Moment hierarchy for the spin-2 Heisenberg model on the floret pentagonal lattice, J = (1, 1, 1)

Spins 2 sit on the infinite floret pentagonal lattice (the dual of the tiling 3⁴.6). Its 2D cell has nine sites (A, B1 to B6, C1, C2), and B2(0,−1) is B2 shifted by (0,−1) cells. Each cell's 15 bonds form three symmetry classes:
class 1, J₁ = 1: A–B1, A–B2(0,−1), A–B3, A–B4, A–B5(1,0), A–B6 (making six-arm stars)
class 2, J₂ = 1: B1–B2, B3–B4(−1,−1), B5–B6 (making dimers)
class 3, J₃ = 1: B1–C1, B2–C2, B3–C1(0,−1), B4–C2, B5–C1, B6–C2(−1,−1) (making three-arm stars)
H = Σ J Sᵢ·Sⱼ counts each bond once, with ħ = 1. Bound the ground-state energy per site, e.

Bounds and proved ranges are rounded outwards (lower ends down, upper ends up). Gaps and percentages come from the printed numbers.

Let c₁, c₂, c₃ be the means of ⟨S·S⟩ over each class. Then e = (2/3)c₁ + (1/3)c₂ + (2/3)c₃. Squares give a first bound. Their four-spin terms cancel by S×S = iS, and an unbonded pair is given its extreme S·S.
Let S be A's spin, and L₁ the sum over B1, B2(0,−1), B3, B4, B5(1,0), B6. For U = −13S − 2L₁ + iS×L₁ and V = 26 + S·L₁,
  0 ≤ U†·U + V² = 1690 + 125S·L₁ + 10L₁².
On average S·L₁ = 6c₁ and L₁² ≤ 156, so 750c₁ ≥ −3250.
Let S be B1's spin, and L₁ the spin of A, L₂ the spin of B2 and L₃ the spin of C1. For U = −5.8 S − 1.3 L₁ − 2L₂ − 1.7 L₃ + iS×(0.6 L₁ + L₂ + 0.8 L₃) and V = 11.7 + S·(0.6 L₁ + L₂ + 0.8 L₃),
  0 ≤ U†·U + V² = 338.73 + 34.16 S·L₁ + 53.2 S·L₂ + 44.36 S·L₃ + 3.85 L₁² + 12.4 L₁·L₂ + 10.18 L₁·L₃ + 10L₂² + 16.4 L₂·L₃ + 6.73 L₃².
On average S·L₁ = c₁, S·L₂ = c₂, S·L₃ = c₃, L₁² = 6, L₁·L₂ ≤ 4, L₁·L₃ ≤ 4, L₂² = 6, L₂·L₃ ≤ 4 and L₃² = 6, so 34.16 c₁ + 53.2 c₂ + 44.36 c₃ ≥ −618.13.
Let S be C1's spin, and L₃ the sum over B1, B3(0,1), B5. For U = −7S − 2L₃ + iS×L₃ and V = 14 + S·L₃,
  0 ≤ U†·U + V² = 490 + 65S·L₃ + 10L₃².
On average S·L₃ = 3c₃ and L₃² ≤ 42, so 195c₃ ≥ −910.
Multiplying by 1207/2000000, 0.006266 and 0.001993 and adding gives e ≥ −7.64821 + R, with the remainder R = −0.000005 c₁ − 0.00002 c₂ + 0.00008 c₃ (rounded away from zero). Since c₁ ≤ 4, c₂ ≤ 4 and c₃ ≥ −6, R ≥ −0.00058. So e ≥ −7.6488.

Any state bounds e from above. These repeat a unit along the given cell vectors, perhaps with commuting or disjoint gates on top, so that interval arithmetic can evaluate them on the infinite lattice.
optimized unit | repeated by | e ≤
27 unentangled spins | (1,2) (1,−1) | −4.9610
18 spins with 30 commuting gates exp(−iθSᶻSᶻ), one a bond, in local axes | (1,2) (1,0) | −5.4418
two 6-site and three 5-site clusters | (1,2) (1,−1) | −5.3195
two 6-site and three 5-site clusters joined by ten 2-site gates | (1,2) (1,−1) | −5.4871

The matrix ⟨P†Q⟩ over any list of operators is positive semidefinite in every state. A ground state averaged over symmetries keeps its energy, so entries can be equated under translations and 6 point operations, and many vanish or coincide by spin symmetries and time reversal. Optimizing over the remaining entries, or moments, is a semidefinite program, whose dual certificate is verified in interval arithmetic. Lists are centred on A, B1 and C1, with 1 included, and reach is the sum of an operator's sites' distances from the centre, in bonds. For example, with A, B1, B3 as sites 0 to 2, the matrix's real part, summed over components, includes
P \ Q | S₀ | S₁ | S₂ | iS₀×S₁ | iS₀×S₂
S₀ | 6 | c₁ | c₁ | −c₁ | −c₁
S₁ | c₁ | 6 | ⟨S₁·S₂⟩ | c₁ | 0
S₂ | c₁ | ⟨S₁·S₂⟩ | 6 | 0 | c₁
iS₀×S₁ | −c₁ | c₁ | 0 | 36 − c₁ − ⟨(S₀·S₁)²⟩ | 6⟨S₁·S₂⟩ − Re⟨(S₀·S₁)(S₀·S₂)⟩
iS₀×S₂ | −c₁ | 0 | c₁ | 6⟨S₁·S₂⟩ − Re⟨(S₀·S₁)(S₀·S₂)⟩ | 36 − c₁ − ⟨(S₀·S₂)²⟩

rung | operators added (how many at each centre) | moments | e ≥ | relative gap to −5.4871 | uncertified c₁, c₂, c₃ | seconds
1 | Sᵢ to reach 1 (7+4+4) | 10 | −10.0001 | 82% | −6.00, −6.00, −6.00 | <0.1
2 | Sᵢ to reach 3 (31+28+25) | 88 | −7.4974 | 37% | −4.10, −5.00, −4.65 | <0.1
3 | Sᵢ·Sⱼ on bonds to reach 3 (18+12+9) | 141 | −7.4974 | 37% | −4.10, −5.00, −4.65 | <0.1
4 | Sᵢ×Sⱼ on bonds to reach 5 (36+30+27) | 429 | −6.0318 | 9.9% | −3.15, −4.14, −3.83 | 0.2
5 | rank-2 SᵢSⱼ on bonds to reach 3 (18+12+9) | 429 | −6.0318 | 9.9% | −3.15, −4.14, −3.83 | 0.3
6 | products of spins two steps apart to reach 2 (81+36+27) | 1189 | −5.9955 | 9.3% | −3.04, −4.25, −3.83 | 2
7 | three-spin products to reach 2 (60+12+12) | 1374 | −5.9436 | 8.3% | −3.04, −4.18, −3.79 | 2
8 | Sᵢ to reach 4 (55+46+46); Sᵢ·Sⱼ on bonds to reach 4 (24+15+12); rank-2 SᵢSⱼ on bonds to reach 4 (24+15+12); products of spins two steps apart to reach 4 (171+135+99); three-spin products to reach 3 (108+48+36) | 4407 | −5.8929 | 7.4% | −2.99, −4.16, −3.77 | 35
Rank 2 is the symmetric traceless part of the tensor product, and pairs two steps apart get all three products. Three-spin products live on connected triples, as Sᵢ(Sⱼ·Sₖ) and Sᵢ·(Sⱼ×Sₖ). The levels of a two-arm star require c₁ + c₂ ≥ −10, but rung 1 has −12.00. Rung 2 has −9.10.

Starting from rung 7's −5.9436, each group of operators is either dropped or extended by one shell, and the extensions' gains were used to choose rung 8:
operators | e ≥ if dropped | next reach (how many) | moments | e ≥ if extended
Sᵢ | −6.3656 | 4 (55+46+46) | 1849 | −5.9343
Sᵢ·Sⱼ on bonds | −5.9960 | 4 (24+15+12) | 1416 | −5.9422
Sᵢ×Sⱼ on bonds | −6.1865 | 6 (42+36+30) | 1524 | −5.9414
rank-2 SᵢSⱼ on bonds | −5.9436 | 4 (24+15+12) | 1416 | −5.9436
products of spins two steps apart | −5.9899 | 3 (117+54+45) | 1647 | −5.9344
three-spin products | −5.9955 | 3 (108+48+36) | 2075 | −5.9102
Dropping Sᵢ costs most, 0.422 or 92% of that rung's gap. Of the extensions that were run, that of three-spin products gains most, 0.0334 or 7.3% of that rung's gap.

Rung 8 raises the −7.6488 worked out above to −5.8929, with a separate certificate that isn't printed. So −5.8929 ≤ e ≤ −5.4871, which is 0.5261 to 0.9319 below the unentangled state's −4.9610. Minimizing and maximizing a mean under rung 7 and e ≤ −5.4871 bounds it too.
symmetry-averaged mean | rung 8, uncertified | best trial state | proved range
c₁ | −2.990 | −2.512 | −4.059 to −1.456
c₂ | −4.162 | −4.477 | −5.456 to −0.624
c₃ | −3.769 | −3.480 | −4.613 to −2.169
S·S on A–B2 (2 steps) | 1.353 | not run | −2.116 to 3.040
S·S on A–C1 (2 steps) | 0.878 | not run | −1.193 to 3.029
S·S on A–B1(1,0) (3 steps) | −0.735 | not run | −3.583 to 2.654
S·S on A–A(1,0) (3 steps) | −1.252 | not run | not run
S·S on A–B2(1,0) (4 steps) | 1.906 | not run | not run

At other values of J₂, rung 7 and a state with commuting gates, its repeating unit and angles chosen afresh for each row, give these bounds, beside the rung's uncertified means:
J₂ | e ≥ | e ≤ | relative gap | c₁ | c₂ | c₃ | S·S on A–B2
0.25 | −5.5888 | −5.4723 | 2.1% | −4.21 | 3.51 | −4.61 | −3.52
0.5 | −5.3832 | −5.1613 | 4.3% | −3.68 | −0.75 | −4.21 | −0.89
0.75 | −5.6157 | −5.1174 | 9.7% | −3.19 | −3.63 | −3.87 | 1.15
1.25 | −6.3063 | −5.8315 | 8.1% | −2.92 | −4.50 | −3.72 | 1.58
1.5 | −6.6917 | −6.2066 | 7.8% | −2.85 | −4.73 | −3.64 | 1.76
2 | −7.5037 | −6.9793 | 7.5% | −2.76 | −4.98 | −3.51 | 1.96